Torsional levels of dithioformic acid

Let φ be the S–C–S–H dihedral angle of dithioformic acid (SMILES S=CS). In cm⁻¹, on 2π-periodic functions,

H = −(d/dφ)F(d/dφ) + V, F = 11.1 + 0.5 cos φ,
V = 2171 − 107 cos φ − 1920 cos 2φ − 144 cos 3φ.

V was fitted to MP2/def2-TZVPP energies along a relaxed scan (rms error 8 cm⁻¹), and F to the inverse reduced moment of inertia; the rounded numbers define H. Let E₀ < E₁ < … be the levels whose states are even in φ. Bound the ground level E₀ and the spacings above it, and find what they prove about the shape of dithioformic acid. All claims are about this model, not about experiment.

Bounds, including derived ones, the tabulated min U and any figure marked "at least", are rounded outwards (lower ones down, upper ones up). Percentages come from the printed numbers.

Between 0° and 180°, V peaks at 88° (4097.8). The well at 0° has V = 0.00 and V″ = 9083.0, so its harmonic quantum is √(2·11.600·9083.0) = 459.05 and its harmonic ground level 229.53. The well at 180° has V = 502.00 and V″ = 6277.0, so its harmonic quantum is √(2·10.600·6277.0) = 364.79 and its harmonic ground level 684.40.

For any S(φ), Barta's inequality with exp S gives E₀ ≥ min U, where U = V − (FS′)′ − FS′². A cosine series S makes U a polynomial in cos φ, whose minimum is checked by Sturm's theorem.

S = 18.24 cos φ gives U ≈ 324.5 + 53.9 cos φ − 64.4 cos 2φ − 102.4 cos 3φ, with the minima 211.6 at 0° and 212.3 at 131°.

S = 18.6146 cos φ + 0.21495 cos 2φ gives a U with the minima 225.89888 at 9° and 225.90677 at 93°.

S = 18.5932837 cos φ + 0.22795594 cos 2φ − 0.003373257 cos 3φ gives a U with the minima 225.907078 at 7° and 225.907078 at 21°.

cosines in S | best min U found | distance to the upper bound 225.907081, relative to the zero-point energy 226 | time
1 | 211.5 | 6.4% | 90 ms
2 | 225.8988 | 0.0037% | 100 ms
3 | 225.907077 | 1.8×10⁻⁶% | 200 ms

Excited levels need another argument. Keep cos mφ for m ≤ M. Within the omitted waves H ≥ 10.6m², and only the first 3 of them couple back, so a finite matrix bounds every level from below. That floor passes E₁ only from m ≈ √(682.5/10.6) = 8.0. The upper ends are Ritz values, and the results after this table use M = 28. Rows that would repeat the one above are left out.

M | E₀ | E₁ | time
4 | [−307, 402] | [−61, 809] | 5 ms
8 | [157, 237] | [427, 688] | 7 ms
12 | [225.58, 226.12] | [682.38, 682.60] | 8 ms
16 | [225.9063, 225.9081] | [682.53555, 682.53579] | 9 ms
20 | [225.907079, 225.907082] | [682.535667, 682.535668] | 10 ms
24 | [225.907080, 225.907081] | [682.535667, 682.535668] | 20 ms

In this table Barta's bound with 3 cosines is passed at M = 20. The lowest harmonic level, 229.53, is too high by at least 3.6.

With E₁ in [682.535667, 682.535668], the spacing E₁ − E₀ is 456.62 to 456.63. The same truncation works in the other sector, where the bounds are subtracted before rounding. Among sin mφ, the lowest level is 444.87 to 444.88 above E₀. E₀ is about 3871.9 below the lowest peak, at 88°.

Which levels belong to the well at 180°? A Ritz vector's residual, over the certified distance to the neighbouring levels, bounds the error in any probability (Davis–Kahan), here by 7×10⁻⁸. The weights from 88° to 180°, with its symmetric images, are:

level | energy | weight
E₀ | [225.907080, 225.907081] | ≤ 0.001
E₁ | [682.535667, 682.535668] | ≥ 0.999

So E₁ is the first of these levels to lie mostly in that range, and it is below the well's rim, 4097.8. That conformer of dithioformic acid is 456.62 to 456.63 cm⁻¹ above the ground level. Against the well at 0°, the minima alone would say 502.00, and the harmonic levels 454.87.

Gaps and ratios use the printed bounds unless stated. Intermediate decimals and uncertified values are each rounded from full precision, but the harmonic levels and the differences between wells use the printed ones.